Bose–Hubbard model on the face-centred cubic lattice at fixed chemical potential: moment bootstrap

Each site of the infinite face-centred cubic lattice holds any number of bosons, n = b†b. A site has 12 neighbours.
H = −Σ_⟨ij⟩ (b_i†b_j + h.c.) + 6 Σ n_i(n_i − 1) − 13 Σ n_i.
Bound e, the lowest energy per site over all particle numbers.

Bounds and proved ranges are rounded outwards (lower ends down, upper ends up). Gaps come from the rounded bounds.

For a first lower bound, dropping (b_i − b_j)†(b_i − b_j) ≥ 0 from every bond leaves 6n(n − 1) − 25n on each site. For n = 0, 1, 2, … this convex function starts 0, −25, −38, −39, −28, −5, so e ≥ −39.

Trial states give the upper bounds −31.38 from a mean-field product with ⟨n⟩ = 2.38 and |⟨b⟩| = 1.47; −31.40 from a product of clusters of 4 sites.

The bootstrap works with the moments of a large periodic lattice's ground state, which stays a ground state when averaged over the space group, complex conjugation and the global phase. Let 1 be a neighbour of site 0, and average over the choices. Then
e = −13⟨n⟩ + 6⟨b†²b²⟩ − 12⟨b₀†b₁⟩.
Minimizing this under constraints that the ground state obeys gives a lower bound. For any operators O, the matrix ⟨O†O′⟩ is positive (positivity), and ⟨[H, O]⟩ = 0 (stationarity). As no O can lower the energy, the matrix G(O, O′) = ½⟨O†[H, O′] + O′†[H, O]⟩ is positive too (stability). For example,
G(b, b) = 13⟨n⟩ − 12⟨b†²b²⟩ + 12⟨b₀†b₁⟩
G(b†, b†) = −13 + 11⟨n⟩ + 12⟨b†²b²⟩ − 12⟨b₀†b₁⟩
G(n, n) = 12⟨b₀†b₁⟩
G(b², b²) = 14⟨b†²b²⟩ − 24⟨b†³b³⟩ + 24⟨b₀†²b₀b₁⟩
G(b†b², b†b²) = ⟨b†²b²⟩ − 23⟨b†³b³⟩ − 12⟨b†⁴b⁴⟩ + 24⟨b₀†²b₀b₁⟩ + 12⟨b₀†³b₀²b₁⟩
G(b†², b†²) = −28 + 88⟨n⟩ + 130⟨b†²b²⟩ + 24⟨b†³b³⟩ − 48⟨b₀†b₁⟩ − 24⟨b₀†²b₀b₁⟩
G(b, b†b²) = ⟨b†²b²⟩ − 12⟨b†³b³⟩ + 12⟨b₀†²b₀b₁⟩

The first rung is positivity for the operators 1, b₀², b₀³, and b, b† and n on site 0 and its 12 neighbours. Later rungs add stationarity and stability, which grow with the moments in use, and these groups of operators with their adjoints (not counting any that the first rung has):
hops (24 operators): b_i†b_j, n_j on bonds at site 0
cubics (122 operators): b_i, n_i b_i, n_i b_j, b_i†b_j² on the hops' bonds
pairs (49 operators): b_i², b_i b_j there
quartics (73 operators): b_i†²b_i², b_i†²b_i b_j, n_i n_j there
integers: ⟨O†(n₀ − m)(n₀ − m − 1)O′⟩ is positive, for m = 0…3 and O of degree 2 or less
Each dual certificate is checked in interval arithmetic. Its residual is controlled by a priori bounds ⟨b†ᵏbᵏ⟩ ≤ 3.1, 6.5, 12, 18, … for k = 1, 2, …, which follow from G(bᵏ, bᵏ) ≥ 0.

Each row keeps the earlier constraints. Where there was a choice, the first column shows the gap that each candidate would leave, and the best was taken. Gaps to −31.40 are relative to the size of the best trial state's hopping energy, which is 25.9.
gap if added | added | moments | largest matrix | e ≥ | gap | seconds (other candidates excluded)
– | first rung | 11 | 14 | −40.05 | 33% | 0.03
– | stationarity and stability | 19 | 14 | −40.05 | 33% | 0.04
hops 4.5%, cubics 7.6%, pairs 33%, quartics 21%, integers 29% | hops | 117 | 38 | −32.56 | 4.5% | 0.3
cubics 2.7%, pairs 3.0%, quartics 2.2%, integers 4.5%* | quartics | 320 | 111 | −31.96 | 2.2% | 2
cubics 1.8%, pairs 2.2%, integers 2.1% | cubics | 913 | 111 | −31.87 | 1.8% | 16
pairs 1.8%, integers 1.8% | pairs | 913 | 111 | −31.87 | 1.8% | 11
– | integers | 913 | 111 | −31.87 | 1.8% | 22
The last rung has 40 stationarity equations. Its gap is 3.1% without stability, 2.7%* without quartics, 2.3% without hops, 2.1% without cubics and still 1.8% without any one of stationarity, pairs or integers. An asterisk means that the solver stalled short of the optimum, and the entry is the best that was certified with those constraints or some of them.

Some optimal moments of the first and last rungs follow. They are uncertified, and quantities at an optimum use their unrounded values. Extremizing a moment on the last rung, with the energy held below the best trial state's, proves a range for it. A dash marks a first-rung moment that isn't in e, or a range that wasn't calculated.
moment | first rung | last rung | proved range
⟨n⟩ | 2.58 | 2.39 | 2.30 to 2.44
⟨b†²b²⟩ | 4.09 | 4.25 | 3.91 to 4.44
⟨b₀†b₁⟩ | 2.58 | 2.19 | 2.07 to 2.24
⟨n₀n₁⟩ | – | 5.639 | –
⟨b†³b³⟩ | – | 5.343 | –
At the last optimum, G(b, b†b²)² ≤ G(b, b) G(b†b², b†b²) reads 5.57² ≤ 6.38 × 14.6. The density is strictly between 2 and 3, which excludes a Mott insulator of integer filling. In all, −31.87 ≤ e ≤ −31.40. Fitted to the last rung's moments, the operator A ≈ b₀ + 0.44n₀b₀ − 0.14 Σ_j b_j + 0.013n₀ Σ_j b_j − 0.022 Σ_j n_j b_j has ⟨A†A⟩ = 0.000010 before rounding, against 2.4 for its first term alone, so its square is a nearly tight constraint.

With stationarity, stability, hops, quartics and cubics added, at other chemical potentials:
coefficient of Σ n | e ≥ | trial state's e | ⟨n⟩
−7 | −19.08 | −18.69 | 1.77 to 1.92
−10 | −25.09 | −24.66 | 2.04 to 2.18
−16 | −39.42 | −38.91 | 2.56 to 2.70
−19 | −47.75 | −47.25 | 2.82 to 2.96